5-state Potts model on the stuffed honeycomb lattice, with J₁, J₁′ and J₂

The infinite stuffed honeycomb lattice consists of the integer points (x, y), of type A where x − y is divisible by 3 and B elsewhere, with metric R² = x² + xy + y². Each site has one of 5 colours s, and H = Σ J δ(sᵢ, sⱼ), counting each pair once, with couplings labelled by symmetry class.

class | R² | example | pairs per site
1 | 1 | (0,0) to (1,0), A–B | 2
1′ | 1 | (1,0) to (0,1), B–B | 1
2 | 3 | (2,0) to (0,1), B–B | 2

Bound the ground-state energy per site, E₀, for (J₁, J₁′, J₂) = (−12, 5, 6), (−4, 1, 1), (4, −1, 1) and (5, −3, 1).

With spatial averages P = ⟨δ(sᵢ, sⱼ)⟩, the energy per site is E = 2J₁P₁ + J₁′P₁′ + 2J₂P₂. An inequality that holds in every state of a small cluster can be averaged over all the cluster's symmetry images. That makes it a linear constraint on these moments in any configuration, periodic or not. Below, a, b, c, … are the values on a cluster's sites, in order, and brackets give the classes of their pairs. Each step adds a constraint that the last optimum violates, and minimizes E again. The steps were picked from a wider search, with the final certificate known.

For (−12, 5, 6), E = −24P₁ + 5P₁′ + 12P₂. Term by term, E ≥ −24 at the moments (P₁, P₁′, P₂) = (1, 0, 0).
On the triangle a (−1,0), b (0,0), c (0,1) [ab, bc in class 1; ac in 2], weights 1, −1, 1 give ⟨Σ N²⟩ = 3 − 4P₁ + 2P₂ ≥ 1, or L₁ = 1 − 2P₁ + P₂ ≥ 0. Here N is the total weight of the sites of one colour, and 5 integers with a given sum have the least Σ N² when as equal as possible. It was −1 at the last optimum; now linear programming gives E ≥ −12 at (1, 0, 1).
On the equilateral triangle a (0,0), b (1,0), c (0,1) [ab, ac in 1; bc in 1′], weights −1, 1, 1 give ⟨Σ N²⟩ = 3 − 4P₁ + 2P₁′ ≥ 1, or L₂ = 1 − 2P₁ + P₁′ ≥ 0. It was −1, but (1/2, 0, 0) still reaches −12.
On the centred triangle a (1,−1), b (−1,0), c (0,0), d (0,1) [ac, bc, cd in 1; ab, ad, bd in 2], weights 1, 1, −1, 1 give ⟨Σ N²⟩ = 4 − 6P₁ + 6P₂ ≥ 1+1, or L₃ = 1 − 3P₁ + 3P₂ ≥ 0. It was −1/2; now E ≥ −31/3 at (2/3, 1/3, 1/3).
The certificate is E + 31/3 = 2L₁ + 5L₂ + (10/3)L₃, in which no term is negative. From above, a search of periodic cells suggests colour 1 where x − y ≡ 0, 1, 5 mod 6; otherwise colour 2 (6-site cell). Per cell 8 of 12, 2 of 6 and 4 of 12 pairs are alike, which matches the optimum, so E₀ = −31/3.
Relative to the ordering energy (a uniformly random configuration’s energy minus this one’s), −7/5 + 31/3 = 134/15, the gap went 153%, 19%, 19%, 0, and dropping one constraint reopens it to 7.5% (L₁), 19% (L₂) or 19% (L₃). For general couplings the multipliers are −2J₁ − 2J₁′ − 2J₂ on L₁, J₁′ on L₂ and (2J₁ + 2J₁′ + 4J₂)/3 on L₃. Varying J₂ alone, the proof holds for 7/2 ≤ J₂ ≤ 7. Below 7/2 the structure is beaten by colour 1 everywhere, with moments (1, 1, 1).

For (−4, 1, 1), E = −8P₁ + P₁′ + 2P₂. With L₁ to L₃, E ≥ −5 at (1, 1, 1).
The certificate is E + 5 = 2L₁ + L₂ + 2(1 − P₁). Take colour 1 everywhere. Per cell 6 of 6, 3 of 3 and 6 of 6 pairs are alike, which matches the optimum, so E₀ = −5.
Relative to the ordering energy, −1 + 5 = 4, dropping one constraint reopens the gap to 17% (L₁) or 25% (L₂). For general couplings the multipliers are 2J₂ on L₁, J₁′ on L₂ and −2J₁ − 2J₁′ − 4J₂ on (1 − P₁). Varying J₂ alone, the proof holds for 0 ≤ J₂ ≤ 3/2. Above 3/2 the structure is beaten by colour 1 where x − y ≡ 0, 1, 5 mod 6; otherwise colour 2 (6-site cell), with moments (2/3, 1/3, 1/3).

For (4, −1, 1), E = 8P₁ − P₁′ + 2P₂. With L₁ to L₃, E ≥ −1 at (0, 1, 0).
On (1,0), (2,0), (0,1) [ab, ac in 1′; bc in 2], weights −1, 1, 1 give ⟨Σ N²⟩ = 3 − 4P₁′ + 2P₂ ≥ 1, or L₄ = 1 − 2P₁′ + P₂ ≥ 0. It was −1; now E ≥ −1/2 at (0, 1/2, 0).
On the centred triangle a (1,−1), b (1,0), c (2,0), d (0,1) [ab, bc, bd in 1′; ac, ad, cd in 2], weights 1, −1, 1, 1 give ⟨Σ N²⟩ = 4 − 6P₁′ + 6P₂ ≥ 1+1, or L₅ = 1 − 3P₁′ + 3P₂ ≥ 0. It was −1/2; now E ≥ −1/3 at (0, 1/3, 0).
The certificate is E + 1/3 = (1/3)L₅ + 8P₁ + P₂. Take colour 1 at (0,1), (2,1); colour 2 at (2,0), (0,2); colour 3 at (1,0), (1,2); otherwise colour 4, with periods (3,0), (0,3) (9-site √3×√3 cell). Per cell 0 of 18, 3 of 9 and 0 of 18 pairs are alike, which matches the optimum, so E₀ = −1/3.
Relative to the ordering energy, 9/5 + 1/3 = 32/15, the gap went 31%, 7.8%, 0, and dropping one constraint reopens it to 7.8% (L₅). In this structure (2,2), (0,0) and (1,1) and their periodic copies can each change at no cost, and no two share a term, so the residual entropy is at least (1/3) ln 2 per site.

For (5, −3, 1), E = 10P₁ − 3P₁′ + 2P₂. With L₁ to L₅, E ≥ −4/3 at (0, 2/3, 1/3).
The certificate is E + 4/3 = L₄ + (1/3)L₅ + 10P₁. Take colour 1 where x − y ≡ 0, 3 mod 6; colour 2 for 1, 2; otherwise colour 3 (6-site cell). Per cell 0 of 12, 4 of 6 and 4 of 12 pairs are alike, which matches the optimum, so E₀ = −4/3.
Relative to the ordering energy, 9/5 + 4/3 = 47/15, dropping one constraint reopens the gap to 11% (L₄) or 5.3% (L₅). As P₂ = 1/3 − L₄ + (2/3)L₅, any configuration within ε of E₀ has 1/3 − ε ≤ P₂ ≤ 1/3 + 2ε.

The searches whose results were kept took under 0.01 s, with candidate clusters and inequalities already listed.